Bosons with density-assisted hopping on the rectangular lattice at filling 1

Each site of the infinite rectangular lattice holds any number of bosons, n = b†b. A site has 2 horizontal bonds and 2 vertical bonds.
H = −Σ_horizontal K_ij − 2 Σ_vertical K_ij + Σ u_i, with K_ij = b_i†b_j + 0.1b_i†(n_i + n_j)b_j + h.c. and u = 2n(n − 1).
Bound e, the lowest energy per site at mean density ⟨n⟩ = 1.

Bounds and percentage ranges are rounded outwards (lower ends down, upper ends up). Gaps and other percentages come from the printed numbers.

Anderson's bound writes H as a sum of overlapping cluster Hamiltonians h, each at least its lowest level. A chemical potential handles the density: replacing u by v = u + 5n shifts e by 5. Each h conserves N = Σ n, so small N can be diagonalized (levels at or near the minimum are rounded down, to certified floors). For the tail of large N, h is bounded by a sum of one-site floors, since K_ij ≤ κ_i + κ_j with κ = 0.9n + 0.2n².
A horizontal bond has h = −K₁₂ + (1/6)(v₁ + v₂). On |1, 1⟩, |2, 0⟩ (symmetrized) it is [5/3, −2.2; −2.2, 7/3]. For N = 0…5 the lowest levels are 0, −0.167, −0.2252, −0.16, 0.032, 0.354. For whole n the floor is (2/15)n² − 0.4n ≥ 0.3n − 0.9 on each end, so h ≥ 0.3N − 1.8, which is at least 0 from N = 6 on.
A vertical bond has 2 times the h of a horizontal bond.
So e ≥ −5 − 0.2252 − 0.4504 ≥ −5.676.

For the star of bonds around a site, let h be 0.53u + 2.36n at the centre, plus the mean of 0.15u + 0.88n − K over its 2 horizontal neighbours, plus the mean of 0.32u + 1.7n − 2K over its 2 vertical neighbours. For N = 0…8 the lowest levels are 0, −0.232, −0.397, −0.503, −0.556, −0.5574, −0.509, −0.41, −0.263, and none is below −0.066 from there to N = 16. For whole n the floor is 0.46n² − 1.4n ≥ 0.3n − 1.56 on the centre, 0.05n² − 0.16n ≥ 0.3n − 1.05 on each of 2 tips and 0.12n² − 0.37n ≥ 0.3n − 0.93 on each of 2 tips, so h ≥ 0.3N − 5.52, which is at least −0.42 from N = 17 on. The stars add up to H with u replaced by u + 4.94n, so e ≥ −4.94 − 0.5574 ≥ −5.498.

Trial states bound e from above. The best Gutzwiller product of one-site states that was found has probabilities P(0), P(1), … ≈ 0.314, 0.433, 0.200, 0.046, 0.006, 0.001, <0.001, … with |⟨b⟩| = 0.99. From its unrounded amplitudes, on-site energy 1.532 and hopping −6.917 give e ≤ −5.385. Products of clusters of 2 sites, holding 1/2 of the vertical bonds, give −5.389. Those of 4 sites, holding 3/4 of the vertical bonds, give −5.392.

In the table, a cluster's bonds first have equal weights within a class, each with its share of its ends. Then each u, n and bond gets its own weight. The chemical potential is optimized for every entry. Sectors up to the listed N are certified one by one, on symmetric states, which hold the lowest level by Perron–Frobenius. Gaps from the reweighted bounds to −5.392 are relative to T = 6.90, the size of the hopping energy in the cluster product.
clusters | sites | N ≤ | states in the largest sector | e ≥ (equal) | e ≥ (reweighted) | gap | seconds
bonds | 2, 2 | 24 | 13 | −5.676 | −5.676 | 4.1% | 0.2
4-rings | 4 | 12 | 119 | −5.530 | −5.530 | 2.0% | 0.09
stars | 5 | 19 | 2640 | −5.499 | −5.498 | 1.5% | 1
two 4-rings on one bond | 6, 6 | 18 | 8536 | −5.486 | −5.481 | 1.3% | 3

Once averaged over the lattice's symmetries, a state has the same ⟨n⟩, ⟨u⟩ and ⟨K⟩ throughout each class, and reweighting exploits that. The optimum of the equally weighted two 4-rings on one bond has these uncertified averages (leaving out a cluster whose bonds' best weights are nearly 0, where any missing share lies):
part | averages | its best share of the class's u or K
α: 4 sites of degree 2 | ⟨n⟩ = 1.00, ⟨u⟩ = 1.284 | 0.37
β: 2 sites of degree 3 | ⟨n⟩ = 1.00, ⟨u⟩ = 1.310 | 0.63
2 horizontal bonds α–α | ⟨K⟩ = 2.25 | 0.18
4 vertical bonds α–β | ⟨K⟩ = 2.26 | 1.00
1 horizontal bond β–β | ⟨K⟩ = 2.26 | 0.81
After reweighting, ⟨u⟩ = 1.308 on sites, ⟨K⟩ = 2.26 on horizontal bonds and ⟨K⟩ = 2.26 on vertical bonds. Leaving the weights of n, of u or of the bonds unoptimized gives −5.485, −5.486 or −5.485. With all weights free, also making equivalent sites agree on every P(n) up to n = 4 adds nothing visible. Thus −5.481 ≤ e ≤ −5.392, and the Gutzwiller bound is too high by 0.10% to 1.4% of T.

With the hopping scaled by s, using reweighted stars:
s | e ≥ | Gutzwiller e ≤ | its largest |⟨b⟩|
1/4 | −0.681 | −0.529 | 0.87
1/2 | −2.182 | −2.020 | 0.96
3/4 | −3.818 | −3.673 | 0.98
5/4 | −7.199 | −7.126 | 0.99
As e is concave in s, the true hopping energy at s = 1 is at least (−7.199 + 5.392)/0.25 = −7.228 and at most (−5.392 + 2.182)/0.5 = −6.42.